Interstitial ordering on the fcc lattice, with V₁, V₂, V₃ and W

The infinite fcc lattice consists of the integer points (x, y, z) with x + y + z even, with metric R² = x² + y² + z². Each site has an occupation n = 0 or 1, and H = Σ V nᵢnⱼ + Σ W nᵢnⱼnₖ, counting each pair once, with couplings labelled by symmetry class. The particles model guest atoms in the octahedral holes of an fcc host, ignoring any lower symmetry of the host. W acts on every image of the right triangle (0,0,0), (2,0,0), (1,1,0) (12 per site).

class | R² | example | pairs per site
1 | 2 | (0,0,0) to (1,1,0) | 6
2 | 4 | (0,0,0) to (2,0,0) | 3
3 | 6 | (0,0,0) to (2,1,1) | 12

Bound the least energy per site E₀ at each filling θ from 0 to 1/2, for (V₁, V₂, V₃, W) = (6, 3, 1, 1) and (12, 6, 3, 2).

With spatial averages θ = ⟨n⟩, P = ⟨nᵢnⱼ⟩ and T = ⟨nᵢnⱼnₖ⟩, the energy per site is E = 6V₁P₁ + 3V₂P₂ + 12V₃P₃ + 12WT. An inequality that holds in every state of a small cluster can be averaged over all the cluster's symmetry images. That makes it a linear constraint on these moments in any configuration, periodic or not. Below, a, b, c, … are the values on a cluster's sites, in order, and brackets give the classes of their pairs. Coexisting domains of two structures attain the chord between their points (θ, E). Kanamori's method proves a chord to be E₀ by writing E minus the chord as a sum of nonnegative terms.

For (6, 3, 1, 1), E = 36P₁ + 9P₂ + 12P₃ + 12T. A search of periodic cells suggests these structures, with moments (θ, P₁, P₂, P₃, T):
I: the empty lattice; (0, 0, 0, 0, 0); E = 0
II: particles only at (0,0,0), with periods (2,2,0), (2,0,2), (0,2,2) (8-site cell); (1/8, 0, 0, 0, 0); E = 0
III: particles only at (0,0,0), with periods (1,0,1), (1,2,−1), (−1,2,1) (4-site cell); (1/4, 1/24, 0, 1/24, 0); E = 2
IV: particles only at (0,0,0), (1,0,1), (1,1,2), with periods (2,2,0), (2,0,2), (0,2,2) (8-site cell); (3/8, 1/8, 0, 1/8, 0); E = 6
V: particles only where x + y − z ≡ 0 mod 4 (2-site cell); (1/2, 1/4, 0, 1/4, 0); E = 12

Chord I–II is exact, as E = 36P₁ + 9P₂ + 12P₃ + 12T ≥ 0.
On the 8-site cluster a (1,0,−1), b (1,−1,0), c (0,0,0), d (2,0,0), e (1,1,0), f (0,−1,1), g (1,0,1), k (0,1,1) [ab, ac, ad, ae, bc, bd, bf, bg, ce, cf, cg, ck, de, dg, eg, ek, fg, gk in class 1; ag, be, cd, fk in 2; af, ak, bk, df, dk, ef in 3], the integer N = a+b+c+d+e+f+g+k has ⟨N⟩ = 8θ and ⟨N²⟩ = 8θ + 36P₁ + 8P₂ + 12P₃, so (N−1)(N−2) ≥ 0 gives L₁ = 1 − 8θ + 18P₁ + 4P₂ + 6P₃ ≥ 0.
Chord II–III is exact, as E − (16θ − 2) = 2L₁ + P₂ + 12T ≥ 0.
On the sites of L₁, N = a+b+c+d+e+f+g+k has ⟨N⟩ = 8θ and ⟨N²⟩ = 8θ + 36P₁ + 8P₂ + 12P₃, so (N−2)(N−3) ≥ 0 gives L₂ = 3 − 16θ + 18P₁ + 4P₂ + 6P₃ ≥ 0.
Chord III–IV is exact, as E − (32θ − 6) = 2L₂ + P₂ + 12T ≥ 0.
On the sites of L₁, N = a+b+c+d+e+f+g+k has ⟨N⟩ = 8θ and ⟨N²⟩ = 8θ + 36P₁ + 8P₂ + 12P₃, so (N−3)(N−4) ≥ 0 gives L₃ = 3 − 12θ + 9P₁ + 2P₂ + 3P₃ ≥ 0.
Chord IV–V is exact, as E − (48θ − 12) = 4L₃ + P₂ + 12T ≥ 0.

So at chemical potential μ the ground state has θ = 1/8 for 0 < μ < 16, θ = 1/4 for 16 < μ < 32 and θ = 3/8 for 32 < μ < 48. A linear program at fixed θ also bounds E₀, starting from the range that the one-site moment leaves each term alone (Fréchet's inequalities). The table gives its bound at the θ of II, III, IV and V as larger clusters are admitted, and the worst gap there, relative to the 15/4 by which V beats a random arrangement with the same θ, which has E = 63/4.

θ | 1/8 | 1/4 | 3/8 | 1/2 | gap
each term alone (Fréchet) | 0 | 0 | 0 | 0 | 320%
plus L on ≤ 8 sites | 0 | 2 | 6 | 12 | 0

For (12, 6, 3, 2), E = 72P₁ + 18P₂ + 36P₃ + 24T. The candidates are:
I: θ = 0, E = 0
II: θ = 1/8, E = 0
VI: particles only at (0,0,0), with periods (2,0,0), (0,2,0), (0,0,2) (4-site cell); (1/4, 0, 1/4, 0, 0); E = 9/2
IV: θ = 3/8, E = 27/2
V: θ = 1/2, E = 27

Chord I–II is exact, as E = 72P₁ + 18P₂ + 36P₃ + 24T ≥ 0.
On the 7-site cluster a (0,1,−1), b (2,1,−1), c (0,0,0), d (2,0,0), e (1,1,0), f (1,0,1), g (1,2,1) [ac, ae, bd, be, ce, cf, de, df, ef, eg in 1; ab, cd, fg in 2; ad, af, ag, bc, bf, bg, cg, dg in 3], N = a+b+c+d+e+f+g has ⟨N⟩ = 7θ and ⟨N²⟩ = 7θ + 20P₁ + 6P₂ + 16P₃, so (N−1)(N−2) ≥ 0 gives L₄ = 1 − 7θ + 10P₁ + 3P₂ + 8P₃ ≥ 0.
Chord II–VI is not proved: E − (36θ − 108/23) = (72/23)L₁ + (36/23)L₄ + (18/23)P₂ + (108/23)P₃ + 24T ≥ 0 falls 9/46 short, at moments (4/23, 1/46, 0, 0, 0) for which no structure was found.
On a (2,1,−1), b (0,0,0), c (0,2,0), d (1,0,1), e (2,1,1) [bd, de in 1; ae, bc in 2; ab, ac, ad, be, cd, ce in 3], N = a+b+c+d+e has ⟨N⟩ = 5θ and ⟨N²⟩ = 5θ + 4P₁ + 4P₂ + 12P₃, so (N−1)(N−2) ≥ 0 gives L₅ = 1 − 5θ + 2P₁ + 2P₂ + 6P₃ ≥ 0.
On a (1,0,−1), b (0,1,−1), c (2,0,0), d (0,2,0), e (2,2,0), f (1,0,1), g (0,1,1), add these lines, whose means follow the arrows:
  −(c + d) − 2(a + b + f + g) − 3e → −13θ
  ab + fg → 2P₁
  af + bg + ce + de → 4P₂
  2(ae + be + ef + eg) + ad + ag + bc + bf + cg + df → 14P₃
  acf + bdg → 2T
Over 2⁷ states the least sum is −3, so L₆ = 3 − 13θ + 2P₁ + 4P₂ + 14P₃ + 2T ≥ 0.
On a cluster of 10 sites, optimized weights (not listed), checked on all 2¹⁰ states, give L₇ = 7 − 36θ + 32P₁ + 8P₂ + 24P₃ + 7T ≥ 0.
Chord VI–IV is not proved: E − (72θ − 801/58) = (90/29)L₂ + (9/29)L₅ + (9/29)L₆ + (27/58)L₇ + (1167/58)T ≥ 0 falls 9/29 short, at moments (9/29, 19/232, 3/58, 11/232, 0) for which no structure was found.
On a (1,0,−1), b (1,−1,0), c (0,0,0), d (2,0,0), e (1,1,0), f (0,−1,1), g (1,0,1), k (0,1,1), add:
  −4(b + e) − 6(a + c + d + g) − 8(f + k) → −48θ
  3(cf + ck + fg + gk) + 2(ac + ad + bf + cg + dg + ek) + ab + ae + bc + bd + bg + ce + de + eg → 32P₁
  4fk + 2(ag + cd) → 8P₂
  3(af + ak + df + dk) + 2(bk + ef) → 16P₃
  abe + abg + aeg + bcd + bce + bde + beg + cde → 8T
Over 2⁸ states the least sum is −12, so L₈ = 3 − 12θ + 8P₁ + 2P₂ + 4P₃ + 2T ≥ 0.
Chord IV–V is exact, as E − (108θ − 27) = 9L₈ + 6T ≥ 0.
At θ = 1/2 the linear program's bound, with Fréchet's inequalities always kept, drops from 27 to 519/20 without L₈. No other single L matters there.

The searches whose results were kept took 0.6 s, with candidate clusters and inequalities already listed.